One biased qubit and two modes with transverse and anisotropic coupling

With Pauli matrices X, Y, Z and untruncated oscillators a and b, in units of a's quantum,
H = 0.1X + a†a + 0.5b†b + 0.4X(a + a†) + [(0.8X − 0.4iY)b† + h.c.].
Bound the ground energy E from below, by sums of squares and by constraints on the ground state's moments.

Bounds are rounded outwards (lower ones down, upper ones up). Gaps and percentages come from the printed numbers, unless stated otherwise.

H is real. A Ritz state with up to 16 quanta gives E ≤ −1.57411186, which is S ≈ 1.47 below the uncoupled level at −0.100. Dropping the squares A†A with A = 0.4X + a and 0.5A†A with A = 1.6X − 0.8iY + b leaves −1.76 + 0.1X − 1.28Z, so E ≥ −3.0440, a gap of 1.0 S.

Any other squares A†A may be dropped too, if what remains acts on the qubit alone. Letting A combine a, a†, b, b† and qubit operators of the same symmetry gives −1.9572, closing 74% of that gap. Further terms in A, the best pair first, with the runners-up in brackets:
Zb and Zb†: −1.6319, 96% closed (in their place, the pair with Za would reach about −1.8792 and that with iYa −1.9570).
iYb and iYb†: −1.6004, 98% closed (in their place, the pair with Xb would reach about −1.6006 and that with Xa −1.6288).

Pruned and rounded, such a certificate is H = R + Σ Qᵢⱼvᵢ†vⱼ, with Q positive semidefinite and given by its lower triangle:
v = (X, iY, Z, a, b, b†, Zb, Zb†),
Q = [0.818; 0.046, 0.711; 0.014, 0.05, 0.045; 0.4, 0, 0, 1; 0.31, −0.112, −0.038, 0, 0.206; 0.09, 0.122, 0.038, 0, −0.005, 0.054; −0.078, 0.285, −0.032, 0, −0.046, 0, 0.196; 0.088, 0.115, 0.032, 0, 0, 0.046, 0.005, 0.044].
Expanding reproduces H's terms with oscillators, here up to adjoints:
Xa: 0.4
Xb: 0.31 + 0.09 + 0.285 + 0.115 = 0.8
iYb: 0.078 + 0.088 + 0.112 + 0.122 = 0.4
a†a: 1
b†b: 0.206 + 0.054 + 0.196 + 0.044 = 0.5
b: −0.032 + 0.032 = 0
Zb: −0.038 + 0.038 = 0
b²: −0.005 + 0.005 = 0
Zb†b: −2·0.046 + 2·0.046 = 0
What remains is R = −1.672, so E ≥ −1.672. This short version closes 93% of the first gap.

Allowing every A that is linear in the oscillators is the same as minimizing ⟨H⟩ over moments of degree 2 with all ⟨A†A⟩ ≥ 0, and gives −1.5981. An eigenstate also has ⟨[H, O]⟩ = 0, which that optimum violates. Of the most violated cases, these four gain most, with shares from unrounded bounds:
[H, Xb] = −0.8 − 0.4Z − 0.5Xb + 0.8(Zb² − Zb†b) has the mean 0.23. Imposed alone, it closes 69% of what is left.
[H, Zb] = 0.4X − 0.8iY − 0.2iYb − 0.5Zb − 0.8i(Yab + Ya†b) − 0.8(Xb² − Xb†b) − 1.6i(Yb² + Yb†b) has the mean −0.20. Imposed alone, it closes 20% of what is left.
[H, Xa] = −0.4 − Xa + 0.8(Zab − Zb†a) has the mean 0.055. Imposed alone, it closes 7.3% of what is left.
[H, iYb] = −0.4 − 0.8Z − 0.5iYb − 0.2Zb − 0.8(Zab + Za†b) − 1.6(Zb² + Zb†b) has the mean −0.30. Imposed alone, it closes 5.3% of what is left.
A ground state has ⟨O†[H, O]⟩ ≥ 0 as well, since O cannot lower its energy. The cases that limit the fourth moments are
O = a²: ⟨0.8Xa†²a + 2a†²a²⟩ ≤ 0.
O = ab: ⟨0.8Xa†b†a − 0.4iYa†b†a + 0.4Xa†b†b + 1.5a†b†ab⟩ ≤ 0.
O = b²: ⟨1.6Xb†²b − 0.8iYb†²b + b†²b²⟩ ≤ 0.

In the table O runs over the products whose commutator fits the degree, and ⟨Oᵢ†[H, Oⱼ]⟩ is a positive matrix.
constraints | moments | lower bound | gap/S | time
degree 2: squares | 32 | −1.5981 | 0.016 | 10 ms
and [H, O] | 32 | −1.5767 | 0.0018 | 10 ms
and O†[H, O] | 32 | −1.5767 | 0.0018 | 20 ms
degree 4: squares alone | 145 | −1.5981 | 0.016 | 70 ms
and O†[H, O] for O = a², ab, b² | 145 | −1.5781 | 0.0027 | 60 ms
and [H, O] | 145 | −1.57451 | 2.7e-4 | 90 ms
and O†[H, O] | 145 | −1.57411203 | 1.2e-7 | 0.1 s
Squares of degree 4 alone gain nothing, as their quartic terms cannot cancel. The solver's residuals are bounded with the ground state's ‖aᵏψ‖ ≤ 0.4ᵏ and ‖bᵏψ‖ ≤ 2.4ᵏ, which follow from taking those powers for O. Maximizing ⟨H⟩ under the last row's constraints gives E ≤ −1.505 with no trial state.

With ⟨H⟩ held below the Ritz bound, the sixth row encloses these moments of the equal mixture of ground states:
moment | first row's optimum (uncertified) | proved
⟨X⟩ | −0.650 | [−0.99, −0.96]
⟨Xa⟩ | −0.390 | [−0.3890, −0.3882]
⟨Xb⟩ | −1.543 | [−1.557, −1.551]
⟨iYb⟩ | −0.122 | [−0.091, −0.088]
⟨a²⟩ | 0.156 | [0.1552, 0.1556]
⟨a†a⟩ | 0.152 | [0.1540, 0.1550]
⟨b†b⟩ | 2.385 | [2.46, 2.49]